Consistent marginals for a spin-½ chain with XZX, XX and Z terms

Each site n ∈ ℤ has a spin ½, with Pauli matrices Xₙ, Yₙ, Zₙ, and

H = Σₙ [−XₙZₙ₊₁Xₙ₊₂ + 0.25 XₙXₙ₊₁ − 0.5 Zₙ].

Bound the ground-state energy per site, e, by requiring a cluster's density matrix to look translation invariant.

Gaps and percentages come from the printed, rounded numbers, unless stated otherwise.

On sites 1…5, sharing each term equally among its copies gives

K = −(1/3) (X₁Z₂X₃ + X₂Z₃X₄ + X₃Z₄X₅) + (1/16) (X₁X₂ + X₂X₃ + X₃X₄ + X₄X₅) − (1/10) (Z₁ + Z₂ + Z₃ + Z₄ + Z₅),

whose translates add up to H. The sectors of K begin at −1.12863 for even parity of the number of steps down from all spins up and −1.117 for odd. So e ≥ −1.1287 (bounds are verified and rounded outwards). Averaged over translations, the true state has the same reduced density matrix (marginal) on sites 1…4 and on 2…5, and minimizing ⟨K⟩ under that condition raises the bound to −1.1044. To see what matters, each row below requires one more operator to have the same mean on all its copies in the cluster. Each was picked for its gain and simplicity, from up to 13 tried at that step.

operator | copies' means in the previous optimal density matrix | e ≥ | part of the full gain so far | lost if only this row is dropped (from unrounded values)
ZₙZₙ₊₂ | 0.35, 0.93, 0.35 | −1.1131 | 64% | 40%
Zₙ | 0.40, 0.38, 0.29, 0.38, 0.40 | −1.1094 | 79% | 28%
XₙXₙ₊₁ | −0.31, −0.18, −0.18, −0.31 | −1.1046 | 99% | 20%

The multipliers of these conditions add terms that cancel between translates. Rounded, they give the certificate

K′ = −0.33 X₁Z₂X₃ − 0.34 X₂Z₃X₄ − 0.33 X₃Z₄X₅ + 0.03 X₁X₂ + 0.095 X₂X₃ + 0.095 X₃X₄ + 0.03 X₄X₅ − 0.06 Z₁ − 0.09 Z₂ − 0.2 Z₃ − 0.09 Z₄ − 0.06 Z₅ − 0.01 Z₁Z₃ + 0.02 Z₂Z₄ − 0.01 Z₃Z₅.

The sectors of K′ begin at −1.10581 for even parity and −1.104 for odd. So e ≥ −1.1059. The last row's −1.1046 uses the multipliers before rounding, and the full −1.1044 uses all the conditions, in separate certificates.

On sites 1…6, equal shares give −1.1142, and equal marginals on 1…5 and on 2…6 give −1.1024.

operator | copies' means in the previous optimal density matrix | e ≥ | part of the full gain so far | lost if only this row is dropped (from unrounded values)
Zₙ | 0.39, 0.44, 0.30, 0.30, 0.44, 0.39 | −1.1065 | 65% | 74%
XₙXₙ₊₁ | −0.30, −0.19, −0.16, −0.19, −0.30 | −1.1028 | 97% | 26%
YₙYₙ₊₁ | −0.088, −0.119, −0.059, −0.119, −0.088 | −1.1024 | 100% | 3%

Rounded, the multipliers of these conditions give

K″ = −0.25 X₁Z₂X₃ − 0.25 X₂Z₃X₄ − 0.25 X₃Z₄X₅ − 0.25 X₄Z₅X₆ + 0.02 X₁X₂ + 0.07 X₂X₃ + 0.07 X₃X₄ + 0.07 X₄X₅ + 0.02 X₅X₆ − 0.05 Z₁ − 0.05 Z₂ − 0.15 Z₃ − 0.15 Z₄ − 0.05 Z₅ − 0.05 Z₆ − 0.01 Y₂Y₃ + 0.02 Y₃Y₄ − 0.01 Y₄Y₅.

The sectors of K″ begin at −1.10262 for even parity and −1.096 for odd. So e ≥ −1.1027. The last row's −1.1024 uses the multipliers before rounding, in a separate certificate.

Matrix-product states of bond dimension χ give e ≤ −1.082 (χ = 2), −1.0847 (χ = 4) and −1.0849 (χ = 8 to 32). The best product state found has −0.8465, so the correlation energy is about 0.2384. The table's three lower bounds impose no condition, equal means for the terms of H, and equal marginals. The gap from the third to −1.0849 is given relative to the correlation energy.

cluster | states | no condition | terms of H | marginals | gap | time
1, 2, 3 | 8 | −1.247 | −1.146 | −1.146 | 26% | 0.4 s
1…4 | 16 | −1.149 | −1.144 | −1.144 | 25% | 0.02 s
1…5 | 32 | −1.1287 | −1.108 | −1.1044 | 8.2% | 0.03 s
1…6 | 64 | −1.1142 | −1.1028 | −1.1024 | 7.3% | 0.05 s
1…7 | 128 | −1.109 | −1.0948 | −1.0933 | 3.5% | 0.5 s

Hence −1.0933 ≤ e ≤ −1.0849. The lower bound comes from the marginals on sites 1…7, by a separate certificate that is not printed. On sites 1…7, operators outside H close 15% of the gap left at −1.0948.

uncertified mean | optimum on 5 spins | on 7 | trial state
XₙZₙ₊₁Xₙ₊₂ | 0.878 | 0.885 | 0.904
XₙXₙ₊₁ | −0.214 | −0.203 | −0.173
Zₙ | 0.345 | 0.315 | 0.276
ZₙZₙ₊₂ | 0.300 | 0.200 | 0.116

The optimum has entropy 1.00 bits on sites 1…5 but 1.66 on 1…4, a drop that no translation-invariant state can have. On 1…7 the drop is 0.60 bits.

With coefficient g on O = Zₙ, equal marginals within sites 1…6 and freshly optimized trial states with χ ≤ 16 give:

g | e ≥ | e ≤ | product state | gap | ⟨O⟩ at the optimum | in the trial state
−0.25 | −1.0373 | −1.0336 | −0.6988 | 1.1% | 0.170 | 0.137
−0.5 | −1.1024 | −1.0849 | −0.8465 | 7.3% | 0.351 | 0.276
−0.75 | −1.212 | −1.174 | −1.010 | 23% | 0.519 | 0.461
−1 | −1.360 | −1.312 | −1.188 | 39% | 0.654 | 0.622
−1.5 | −1.734 | −1.688 | −1.581 | 43% | 0.823 | 0.858